Certified correlations of a spin-½ Heisenberg strip with three sites, six squares and one hexagon per cell

Each cell n ∈ ℤ has spins aₙ, bₙ and cₙ of length ½ (ħ = 1), and

H = Σₙ [aₙ·bₙ + aₙ·cₙ + cₙ·aₙ₊₂ + aₙ·aₙ₊₁ + bₙ·bₙ₊₁ + cₙ·cₙ₊₁].

Bound the mean of O = cₙ·cₙ₊₁, averaged over n, in every ground state, and then other correlations.

Bounds, including those on probabilities, are rounded outwards (lower ones down, upper ones up). Widths and probabilities come from the printed bounds.

The spectrum of O runs from −0.75 to 0.25. A matrix-product state of bond dimension χ = 48 has energy at most U = −2.0419 per cell. A ground state of H is a trial state for H + tΣₙO, so if that operator's energy is at least L(t), then t⟨O⟩ ≥ L(t) − U.

For t = 2, that operator is the sum of the translates of

K = 0.4 a₂·b₂ + 0.6 a₃·b₃ + 0.7 a₂·c₂ + 0.3 a₃·c₃ + c₁·a₃ + a₂·a₃ + 0.5 b₁·b₂ + 0.5 b₂·b₃ + 1.6 c₁·c₂ + 1.4 c₂·c₃.

The lowest sectors of K begin at −3.079 for total spin 0, −3.2703 for 1 and −2.438 for 2. So ⟨O⟩ ≥ (−3.271 + 2.0419)/2 ≥ −0.615.

For t = −1, take

K = 0.3 a₂·b₂ + 0.7 a₃·b₃ + 0.1 a₂·c₂ + 0.9 a₃·c₃ + c₁·a₃ + a₂·a₃ + 0.5 b₁·b₂ + 0.5 b₂·b₃.

The lowest sectors of K begin at −1.722 for total spin 0, −1.9263 for 1 and −1.869 for 2. So ⟨O⟩ ≤ (−1.927 + 2.0419)/(−1) ≤ −0.114.

Averaged over translations, any state's density matrix on the consecutive sites a₁, b₁, c₁, a₂, b₂, c₂, a₃, b₃, c₃, a₄, b₄ (written a₁…b₄) has equal marginals on its first and last eight spins. Minimizing the energy over all such matrices, at round values of t picked with hindsight from the optimization below, gives:

t | L(t) | ⟨O⟩
−2 | −1.742 | ≤ −0.149
−1 | −1.810 | ≤ −0.231
−0.5 | −1.974 | ≤ −0.135
2 | −2.994 | ≥ −0.477
5 | −4.382 | ≥ −0.469
10 | −6.809 | ≥ −0.477

With t optimized for each side, and shown rounded, the interval closes as follows. Each row rests on separate certificates, which are not printed. At infinite t, H drops out, which leaves a bound on O alone, such as an end of its spectrum. Widths are fractions of the operator's spectral range.

best cluster tried of each length, by L(0) | L(0) | best t (lower, upper) | ⟨O⟩ | width | time
b₁…a₃ | −2.837 | ∞, −2.83 | −0.75 to 0.112 | 86% | 0.05 s
c₁…c₃ | −2.527 | ∞, −1.415 | −0.501 to −0.044 | 46% | 0.06 s
b₁…c₃ | −2.319 | 20, −1.27 | −0.496 to −0.192 | 30% | 0.1 s
b₁…a₄ | −2.166 | 3.99, −1.243 | −0.470 to −0.236 | 23% | 0.2 s
b₁…b₄ | −2.159 | 3.74, −1.258 | −0.467 to −0.241 | 23% | 0.5 s
a₁…b₄ | −2.158 | 3.75, −1.31 | −0.467 to −0.241 | 23% | 2 s

Without any U, a₁…b₄ allows −0.501 to 0.25; with U = −1.49999 (χ = 1), −0.501 to 0.121; with U = −1.731 (χ = 2), −0.500 to −0.020; with U = −1.945 (χ = 4), −0.486 to −0.170; with U = −2.021 (χ = 8), −0.472 to −0.226.

The same method bounds other means. The last two columns, from the density matrix that gives L(0) and from the trial state, are uncertified.

operator | spectral range | proved on a₁…b₄ | width | at L(0) | trial state
aₙ·bₙ | 1 | −0.527 to −0.045 | 48% | −0.308 | −0.336
aₙ·cₙ | 1 | −0.530 to −0.162 | 37% | −0.349 | −0.325
aₙ·aₙ₊₁ | 1 | −0.439 to −0.182 | 26% | −0.337 | −0.311
bₙ·bₙ₊₁ | 1 | −0.499 to −0.287 | 21% | −0.433 | −0.388
cₙ·cₙ₊₁ | 1 | −0.467 to −0.241 | 23% | −0.383 | −0.357
bₙ·cₙ | 1 | −0.029 to 0.25 | 28% | 0.176 | 0.186
cₙ·aₙ₊₁ | 1 | 0.161 to 0.25 | 8.9% | 0.243 | 0.241
bₙ·aₙ₊₁ | 1 | 0.022 to 0.25 | 23% | 0.202 | 0.206
cₙ·bₙ₊₁ | 1 | −0.386 to 0.026 | 41% | −0.188 | −0.201

These averages over n have consequences. The spins bₙ and bₙ₊₁ are entangled for at least some n, as −0.287 < −0.25, the limit for separable states, and form a singlet with mean probability 53.7 to 74.9%. The signs of ⟨bₙ·cₙ⟩ and ⟨cₙ·bₙ₊₁⟩ stay open.